The monomer–dimer gas on the honeycomb lattice with second neighbours

The infinite honeycomb lattice with second neighbours has sites A and B in each cell (r₁,r₂). With a bare letter meaning cell 0, the bonds of type 1 are the translates of A–B, A–B(−1,0) and A–B(0,−1); those of type 2 are the translates of A–A(1,0), A–A(0,1), A–A(1,−1), B–B(1,0), B–B(0,1) and B–B(1,−1). Dimers cover bonds, no two sharing a site, with activity 2z on type 1 and z on type 2, where z = 1. Bound the pressure p = lim (ln Z)/N per site.

Bounds are rounded outwards (lower ones down, upper ones up), and the gaps between them come from the printed numbers.

By Heilmann–Lieb the matching polynomial's roots are real, with squares x ≤ 4×11 = 44, as a path continues along bonds of total weight at most 11. So p is the mean of g(x) = ½ ln(1 + x), whose derivatives alternate in sign. By Godsil, ⟨xᵏ⟩ counts closed walks of length 2k on the tree of self-avoiding paths, each outward step weighted by its activity over z.

From any site, the paths of 1, 2, … steps weigh 12, 126, 1242, 11874, and the closed walks of 2, 4, … steps 12, 12² + 3×2×10 + 6×11 = 270, 12³ + 2×12×126 + 3×2×10² + 6×11² + 1242 = 7320, then 217050 and 6781332.
With ten rings of 3 bonds per cell, of total weight 28, the mean first departs from that on the tree of all non-reversing paths at k = 3: 7404 − 6×28/2 = 7320.

For k = 0, 1, …, the moments mₖ = ⟨xᵏ⟩ begin 1, 12, 270, 7320, 217050, 6781332, 219216792, 7257894936. The means of (44 − x)xᵏ begin 32, 258, 4560, 105030, 2768868, 79161816.

A Gauss, Radau or Lobatto rule replaces the spectrum by a few weighted nodes with the same moments up to order K, fixing none, one or both ends of x's range as nodes. The others are the roots of a polynomial that is orthogonal under the weight which vanishes at those ends. The rule integrates a Hermite interpolant of g, whose remainder has one sign, so rules with a node at 0 give lower bounds and the others upper bounds.
K = 1: Lobatto gives (8/11) g(0) + (3/11) g(44), so p ≥ 0.519.
   Gauss gives g(12), so p ≤ 1.283.
K = 2: Radau gives (7/15) g(0) + (8/15) g(45/2), so p ≥ 0.841.
   Radau gives (512/575) g(129/16) + (63/575) g(44) ≈ 0.981 + 0.209, so p ≤ 1.190.
K = 3: Lobatto gives 0.3955 g(0) + 0.55449 g(760/43) + 0.049992 g(44) ≈ 0 + 0.8115 + 0.0952, so p ≥ 0.906.
   Gauss, from the roots of 21x² − 680x + 2490, gives 0.6749 g(4.209) + 0.32513 g(28.172) ≈ 0.5569 + 0.5484, so p ≤ 1.106.
K = 4: Radau, from the roots of 83x² − 3490x + 27895, gives 0.3020 g(0) + 0.4789 g(10.73) + 0.21907 g(31.316) ≈ 0 + 0.5896 + 0.3807, so p ≥ 0.970.
   Radau, from the roots of 6613x² − 182040x + 525345, gives 0.60646 g(3.276) + 0.36978 g(24.25) + 0.023762 g(44) ≈ 0.441 + 0.597 + 0.045, so p ≤ 1.083.
K = 5: Lobatto, from the roots of 175115x² − 6539754x + 44298255, gives 0.2713 g(0) + 0.4555 g(8.890) + 0.2619 g(28.46) + 0.01134 g(44) ≈ 0 + 0.5219 + 0.4430 + 0.0216, so p ≥ 0.986.
   Gauss, from the roots of 42125x³ − 2173462x² + 27180585x − 47687280, gives 0.49178 g(2.0894) + 0.34955 g(16.332) + 0.15867 g(33.17) ≈ 0.2774 + 0.4986 + 0.2802, so p ≤ 1.057.

Gaps are relative to the last row's midpoint, p ≈ 1.03.
K | p ≥ | p ≤ | gap/p
6 | 1.005 | 1.049 | 4.3%
7 | 1.011 | 1.039 | 2.7%
8 | 1.018 | 1.036 | 1.7%
These rules and 8 exact moments took 0.7 s. The Mayer series begins 6 − 135/2 + 1220 − 108525/4 ≈ −25973, with growing terms. At K = 8, knowing only x ≤ 88 gives p ≤ 1.038, and having no ceiling p ≤ 1.039, which multiply the gap by 1.1 and 1.2.

The covered share of the sites is ρ = ⟨zx/(1 + zx)⟩. Its derivatives in x alternate too, and the rules without the top node are Padé approximants. These are the first few.
ρ ≤ 12z/(1 + 12z) ≤ 0.9231
ρ ≥ 24z/(2 + 45z) ≥ 0.5106
ρ ≤ (252z + 2490z²)/(21 + 680z + 2490z²) ≤ 0.8593
ρ ≥ (996z + 19470z²)/(83 + 3490z + 27895z²) ≥ 0.6503
ρ ≤ (505500z + 14707794z² + 47687280z³)/(42125 + 2173462z + 27180585z² + 47687280z³) ≤ 0.8161
K = 8 gives 0.731 ≤ ρ ≤ 0.785. The Bethe approximation, which ignores rings, gives p ≈ 1.0300, and that is not excluded by the bounds.